An electron in a layer with a Coulomb-like wall potential and an electric field: Temple and Lehmann bounds

In effective atomic units, H = −½ d²/dz² + 1/z + 0.1z acts in the 1D continuum region 0 < z < 4, with ψ = 0 on both walls. The electric force is 0.1, towards the left wall. Enclose E, the lowest level.

Bounds, including intermediate ones, are rounded outwards (lower ones down, upper ones up). Gaps and percentages come from the printed numbers.

If E < ρ ≤ E₂, the second level, then (H − E)(H − ρ) ≥ 0. That gives Temple's E ≥ ⟨H⟩ − variance/(ρ − ⟨H⟩) whenever ⟨H⟩ < ρ. Since 1/z + 0.1z ≥ 0.631, and the second level without it is at least 1.233, E₂ ≥ 1.864. Rounding down, take ρ = 1.8.

Put z = 4x and write ψ = f(x). On 0 < x < 1,
  Hf = [−5x f″ + (40 + 64x²)f]/(160x).
The measure is dx, and f needs f(0) = 0 and f(1) = 0. The first three basis functions are
  f₁ = x − x²,  Hf₁ = 5/16 − (1/4)x + (2/5)x² − (2/5)x³
  f₂ = x² − x³,  Hf₂ = −1/16 + (7/16)x − (1/4)x² + (2/5)x³ − (2/5)x⁴
  f₃ = x³ − x⁴,  Hf₃ = −(3/16)x + (5/8)x² − (1/4)x³ + (2/5)x⁴ − (2/5)x⁵
i, j | ⟨fᵢ, fⱼ⟩ | ⟨fᵢ, Hfⱼ⟩ | ⟨Hfᵢ, Hfⱼ⟩
1, 1 | 1/30 | 91/2400 | 35429/672000
1, 2 | 1/60 | 583/33600 | 4561/268800
2, 2 | 1/105 | 3/280 | 5497/403200
1, 3 | 1/105 | 13/1344 | 8033/806400
2, 3 | 1/168 | 143/20160 | 10513/1008000
3, 3 | 1/252 | 19/3600 | 9007/924000

Alone, f₁ has ⟨H⟩ = 91/80 ≈ 1.138 and variance 0.2877. Subtracting 0.2877/0.662 ≈ 0.435 gives E ≥ 0.703.
The 2×2 secular equation 44800ε² − 157920ε + 118751 = 0 has roots 1.0875 and 2.4376 (rounded up), so E ≤ 1.0875. Lehmann's vector, which maximizes the Temple bound, is near
  f = f₁ + 3f₂ = x + 2x² − 3x³,
  Hf = 1/8 + (17/16)x − (7/20)x² + (4/5)x³ − (6/5)x⁴,
with ⟨H⟩ = 2003/1840 ≈ 1.0886 and variance 0.08060. Subtracting 0.08060/0.7114 ≈ 0.1133 gives E ≥ 0.975.
The 3×3 secular equation 96000ε³ − 771600ε² + 1748740ε − 1106087 = 0 has roots 1.0718, 2.3083 and 4.6576 (rounded up), so E ≤ 1.0718. Lehmann's vector is near
  f = f₁ + 7f₂ − 5f₃ = x + 6x² − 12x³ + 5x⁴,
  Hf = −1/8 + (15/4)x − (179/40)x² + (73/20)x³ − (24/5)x⁴ + 2x⁵,
with ⟨H⟩ = 4341/4040 ≈ 1.07450 and variance 0.006644. Subtracting 0.006644/0.7255 ≈ 0.00916 gives E ≥ 1.06534.

More polynomials close the gap, which is given relative to Δ = E₂ − E ≈ 1.09:
functions | Ritz upper | Temple with Ritz's vector | Lehmann lower | gap/Δ | seconds
1 | 1.14 | 0.70 | 0.70 | 0.40 | 0.001
2 | 1.09 | 0.97 | 0.97 | 0.11 | 0.002
3 | 1.0718 | 1.0536 | 1.0653 | 0.0060 | 0.003
4 | 1.0710 | 1.0671 | 1.0694 | 0.0015 | 0.004
6 | 1.070818 | 1.070791 | 1.070807 | 1.0e-5 | 0.007
8 | 1.070817137 | 1.070817088 | 1.070817120 | 1.6e-8 | 0.01

The lower bound that each floor gives, with three functions (the last is min Hψ/ψ for a polynomial with one node):
floor | ρ | Lehmann
potential's minimum | 1.864 | 1.06609
local energy | 2.16 | 1.06858
At ρ = 1.8, raising the lower bound from 1.0653 to 1.070817120 closes 85% of the 3-function gap.

The lowest level of H + gz is concave in g, with slope ⟨z⟩. Local-energy bounds put it above 1.093138 at g = 0.01, above 1.048414 at g = −0.01 and below 1.070818 at g = 0. The two chords give 2.2320 ≤ ⟨z⟩ ≤ 2.2404.